Adding strictly correlated dipoles to 7 sites of a triangular lattice

A finite lattice model has any number of dipoles, at most one per site. Along two unit vectors at 60°, the sites are A (0,0), B (1,0), C (6,0), D (4,1), E (5,1), F (3,2), G (4,2):

  A B         C
           D E
          F G

The dipolar pair energy 216/r³ is rounded to w = 216, 42, 27, 12, 5, 5, 3, 2, 2, 1, 1, 1 at squared distances r² = 1, 3, 4, 7, 12, 13, 19, 21, 25, 28, 31, 36. For 0 ≤ x ≤ 0.55 the mean occupations are ρ = A x, B 0.05 + x, C 0.45 + x, D 0.45, E 0.6, F 0.5, G 0.65. A plan is a mixture of configurations (lists of occupied sites) with these means, and V(x) is the least mean repulsion of any plan.

The pair energies are
    B C  D   E   F   G
A 216 1  2   1   3   1
B     2  5   2   5   3
C       42 216  12  27
D          216 216 216
E               42 216
F                  216

Lower bounds. For a potential u on the sites, let c be the least of repulsion minus summed u over the 128 configurations. Averaging over a plan gives V(x) ≥ c + Σ u_i ρ_i(x), a line of slope u_A + u_B + u_C. Each u below is optimal at the stated x, and a configuration that attains c is in brackets.
1. At x = 0, u = (2, 5, 228, 432, 591, 258, 432) has c = 218 − 1025 = −807 (AEG) and Σuρ = 1061.65 + 235x, so V ≥ 254.65 + 235x.
2. At x = 0.55, u = (220, 226, 285, 478, 648, 276, 462) has c = 515 − 1671 = −1156 (ABCDG) and Σuρ = 1181.75 + 731x, so V ≥ 25.75 + 731x.
3. Lines 1 and 2 cross at x ≈ 0.46, where u = (6, 12, 257, 449, 620, 275, 462) has c = 289 − 1174 = −885 (ACDG) and Σuρ = 1128.1 + 275x, so V ≥ 243.1 + 275x.
4. Lines 1 and 3 cross at x ≈ 0.29, where u = (4, 9, 232, 436, 595, 262, 436) has c = 289 − 1108 = −819 (ACDG) and Σuρ = 1072.45 + 245x, so V ≥ 253.45 + 245x.
5. Lines 2 and 3 cross at x ≈ 0.48, where u = (219, 225, 257, 449, 620, 275, 462) has c = 685 − 1783 = −1098 (ABCEG) and Σuρ = 1138.75 + 701x, so V ≥ 40.75 + 701x.
6. Lines 1 and 4 cross at x = 0.12, where u = (4, 7, 228, 432, 589, 260, 432) has c = 289 − 1096 = −807 (ACDG) and Σuρ = 1061.55 + 239x, so V ≥ 254.55 + 239x.
7. Lines 3 and 4 cross at x ≈ 0.35, where u = (4, 9, 245, 436, 608, 262, 449) has c = 289 − 1134 = −845 (ACDG) and Σuρ = 1094.55 + 258x, so V ≥ 249.55 + 258x.
8. Lines 4 and 6 cross at x ≈ 0.18, where u = (4, 9, 230, 434, 591, 262, 434) has c = 289 − 1102 = −813 (ACDG) and Σuρ = 1066.95 + 243x, so V ≥ 253.95 + 243x.
9. Lines 3 and 7 cross at x ≈ 0.38, where u = (4, 10, 255, 447, 618, 273, 460) has c = 289 − 1166 = −877 (ACDG) and Σuρ = 1122.7 + 269x, so V ≥ 245.7 + 269x.

Upper bounds. At both ends, and wherever the highest line changes, a plan attains it:
x = 0: 0.4 CDG + 0.25 EF + 0.15 EFG + 0.05 BEG + 0.05 CEF + 0.05 DEF + 0.05 EG costs 0.4·285 + 0.25·42 + 0.15·474 + 0.05·221 + 0.05·270 + 0.05·474 + 0.05·216 = 254.65.
Lines 1 and 6, x = 0.1/4 = 0.025: 0.4 CDG + 0.225 EF + 0.15 EFG + 0.075 BEG + 0.075 CEF + 0.05 DEF + 0.025 AEG costs 0.4·285 + 0.225·42 + 0.15·474 + 0.075·221 + 0.075·270 + 0.05·474 + 0.025·218 = 260.525.
Lines 6 and 8, x = 0.6/4 = 0.15: 0.25 CDG + 0.2 CEF + 0.15 ACDG + 0.15 EFG + 0.1 BEF + 0.1 BEG + 0.05 DEF costs 0.25·285 + 0.2·270 + 0.15·289 + 0.15·474 + 0.1·49 + 0.1·221 + 0.05·474 = 290.4.
Lines 8 and 4, x = 0.5/2 = 0.25: 0.25 ACDG + 0.2 BCEF + 0.15 CDG + 0.15 EFG + 0.1 BEG + 0.1 CEF + 0.05 DEF costs 0.25·289 + 0.2·279 + 0.15·285 + 0.15·474 + 0.1·221 + 0.1·270 + 0.05·474 = 314.7.
Lines 4 and 7, x = 3.9/13 = 0.3: 0.3 BCEF + 0.25 ACDG + 0.15 CDG + 0.15 EFG + 0.05 ADEG + 0.05 BEG + 0.05 CEF costs 0.3·279 + 0.25·289 + 0.15·285 + 0.15·474 + 0.05·652 + 0.05·221 + 0.05·270 = 326.95.
Lines 7 and 9, x = 3.85/11 = 0.35: 0.35 BCEF + 0.3 ACDG + 0.15 EFG + 0.1 CDG + 0.05 ADEG + 0.05 BCEG costs 0.35·279 + 0.3·289 + 0.15·474 + 0.1·285 + 0.05·652 + 0.05·466 = 339.85.
Lines 9 and 3, x = 2.6/6 = 13/30: 23/60 ACDG + 0.35 BCEF + 1/12 CEFG + 1/15 BEFG + 0.05 ADEG + 0.05 BCEG + 1/60 BCDG costs (23/60)·289 + 0.35·279 + (1/12)·729 + (1/15)·484 + 0.05·652 + 0.05·466 + (1/60)·295 = 5434/15.
Lines 3 and 5, x = 202.35/426 = 0.475: 0.4 ACDG + 0.35 BCEF + 0.1 BCEFG + 0.05 ADEG + 0.05 BCEG + 0.025 ACEFG + 0.025 BEFG costs 0.4·289 + 0.35·279 + 0.1·741 + 0.05·652 + 0.05·466 + 0.025·735 + 0.025·484 = 373.725.
Lines 5 and 2, x = 15/30 = 0.5: 0.4 ACDG + 0.35 BCEF + 0.15 BCEFG + 0.05 ABCEG + 0.05 ADEG costs 0.4·289 + 0.35·279 + 0.15·741 + 0.05·685 + 0.05·652 = 391.25.
x = 0.55: 0.35 ACDG + 0.3 BCEF + 0.15 BCEFG + 0.1 ABCEG + 0.05 ABCDG + 0.05 ACDEF costs 0.35·289 + 0.3·279 + 0.15·741 + 0.1·685 + 0.05·515 + 0.05·751 = 427.8.
Mixing neighbouring plans attains it in between, so V is exact throughout. Its greatest sag below its end-to-end chord is 30.46, and relative to that the largest gap was 23% with 2 lines, 5.5% with 3, 2.3% with 4, 1.9% with 5 or 6 and 1.1% with 7 or 8.

At a kink two potentials are optimal, so their difference stops a combination of counts n from fluctuating:
x | slope | in every optimal plan
0.025 | 235 → 239 | n(ABF) − n(E) = 0
0.15 | 239 → 243 | n(BCDEFG) = 3
0.25 | 243 → 245 | 2n(E) + n(CDG) = 3
0.3 | 245 → 258 | n(CEG) = 2
0.35 | 258 → 269 | 11n(DFG) + 10n(CE) + n(B) = 32, and also n(BDFG) = 2
13/30 | 269 → 275 | n(ABCDEFG) = 4
0.475 | 275 → 701 | n(AB) = 1
0.5 | 701 → 731 | 29n(D) + 28n(CE) + n(ABF) = 58, and also n(CDE) = 2
For any bias b between 275 and 701, V(x) − bx is least at x = 0.475. Of the slope's overall rise of 496, the kink where the total number is sharp carries 6 at x = 13/30 (four dipoles). The mean total is whole at x = 0.1, with no kink.